Free energy of a spin-1/2 Heisenberg cluster of seven sites

Quantum spins a, b, c, d, e, f, g of size 1/2 have H = ΣJ S·S′ = a·b + b·c + b·d + b·e + c·f + c·g. With ħ and Boltzmann's constant 1, bound F = −T ln Z at T = 1/2.

Bounds are rounded outwards (lower ones down, upper ones up), and the gaps between them come from the printed numbers.

There are 2⁷ = 128 states. With X = S(S + 1) = 3/4, the means mₙ of Hⁿ over them are m₁ = 0, m₂ = ΣJ²XX′/3 = (6×(3/4)²)/3 = 9/8 and, with no triangles, m₃ = −ΣJ³XX′/6 = −(6×(3/4)²)/6 = −9/16. Exact integer traces give the next ones as 45/16, −225/64, 2709/256, −2457/128.

Adding angular momenta, b·(a + d + e) ≥ −5/4 and c·(b + f + g) ≥ −5/4, so H ≥ −5/2. Parallel spins give the ceiling 3/2.

Z/128 is the mean over the spectrum of φ(x) = exp(−2x), whose derivatives alternate in sign. A Gauss, Radau or Lobatto rule replaces the spectrum by a few weighted nodes with the same first K moments. It fixes none, one or both of those two ends as nodes, and the others are the roots of an orthogonal polynomial. By Hermite's remainder it overestimates Z if it has a node at −5/2, and otherwise underestimates it.
K = 2: Radau gives (9/59) φ(−5/2) + (50/59) φ(9/20) ≈ 22.64 + 0.34, so F ≥ −3.994.
   Radau gives (2/3) φ(−3/4) + (1/3) φ(3/2) ≈ 2.988 + 0.017, so F ≤ −2.976.
K = 3: Lobatto gives (45/512) φ(−5/2) + (343/512) φ(−3/14) + (31/128) φ(3/2) ≈ 13.04 + 1.03 + 0.01, so F ≥ −3.749.
   Gauss, from the roots of 8x² + 4x − 9, gives 0.38529 φ((−1 − √19)/4) + 0.6147 φ((−1 + √19)/4) ≈ 5.616 + 0.115, so F ≤ −3.298.
K = 4: Radau, from the roots of 124x² − 28x − 99, gives (81/1492) φ(−5/2) + 0.4568 φ((7 − √3118)/62) + 0.4889 φ((7 + √3118)/62) ≈ 8.06 + 2.21 + 0.06, so F ≥ −3.594.
   Radau, from the roots of 20x² + 28x − 9, gives 0.24883 φ((−7 − √94)/10) + 0.5781 φ((−7 + √94)/10) + (9/52) φ(3/2) ≈ 7.015 + 0.337 + 0.009, so F ≤ −3.424.
K = 5: Lobatto, from the roots of 184x² + 98x − 117, gives 0.04069 φ(−5/2) + 0.33905 φ(−1.1070) + 0.4898 φ(0.5744) + (309/2368) φ(3/2) ≈ 6.039 + 3.103 + 0.155 + 0.006, so F ≥ −3.542.
   Gauss, from the roots of 12x³ + 14x² − 23x − 9, gives 0.14941 φ(−1.9518) + 0.4541 φ(−0.3412) + 0.3965 φ(1.126) ≈ 7.408 + 0.898 + 0.042, so F ≤ −3.487.
K = 6: Radau, from the roots of 4944x³ + 436x² − 8272x + 549, gives 0.03268 φ(−5/2) + 0.24110 φ(−1.3693) + 0.4096 φ(0.06678) + 0.3166 φ(1.214) ≈ 4.850 + 3.729 + 0.358 + 0.028, so F ≥ −3.523.
   Radau, from the roots of 912x³ + 1924x² − 544x − 1071, gives 0.0987813 φ(−2.13096) + 0.3682 φ(−0.7318) + 0.42784 φ(0.7531) + (387/3680) φ(3/2) ≈ 7.008 + 1.591 + 0.095 + 0.005, so F ≤ −3.507.

Twenty traces took <0.01 s. Gaps are relative to −T ln 128 − F, which is 1.09 at the last row's midpoint, and K = 11 is skipped.
K | F ≥ | F ≤ | gap
6 | −3.523 | −3.507 | 1.5%
7 | −3.5162 | −3.5124 | 0.35%
8 | −3.51458 | −3.51378 | 0.073%
9 | −3.51412 | −3.51397 | 0.014%
10 | −3.514052 | −3.514027 | 0.0023%
12 | −3.51403701 | −3.51403643 | 5.3×10⁻⁵%
For the lower bound at K = 6, the bond-by-bond floor −9/2 gives −3.613, and the floor −2.41 from a certified diagonalization gives −3.520.

Lieb's coherent-state bounds put Z/128 between those of classical spins of lengths S and S + 1. On this tree they are products of sinh(u)/u over bonds, where u is |J|/T times the two lengths. The shorter spins have u = 1/2 (×6) and the longer ones 9/2 (×6), so −9.34 ≤ F ≤ −2.54.

The susceptibility has χT = tr M²e^(−H/T)/Z, with M = ΣSᶻ. The same rules bound that trace, on the spectrum weighted by M², and it is divided by the opposite bound on Z. The mean of M² over all states is ΣX/3 = 7/4, that of M²H is (2/9)ΣJXX′ = 3/4, and higher powers of H give 69/32, 57/64, 141/32, −33/256. With K = 12:
T | F ≥ | F ≤ | χT ≥ | χT ≤
2 | −10.003 | −10.002 | 1.410 | 1.411
1 | −5.453 | −5.452 | 1.171 | 1.172
1/2 | −3.515 | −3.514 | 0.928 | 0.929
1/4 | −2.818 | −2.816 | 0.782 | 0.784
1/8 | −2.573 | −2.566 | 0.64 | 0.72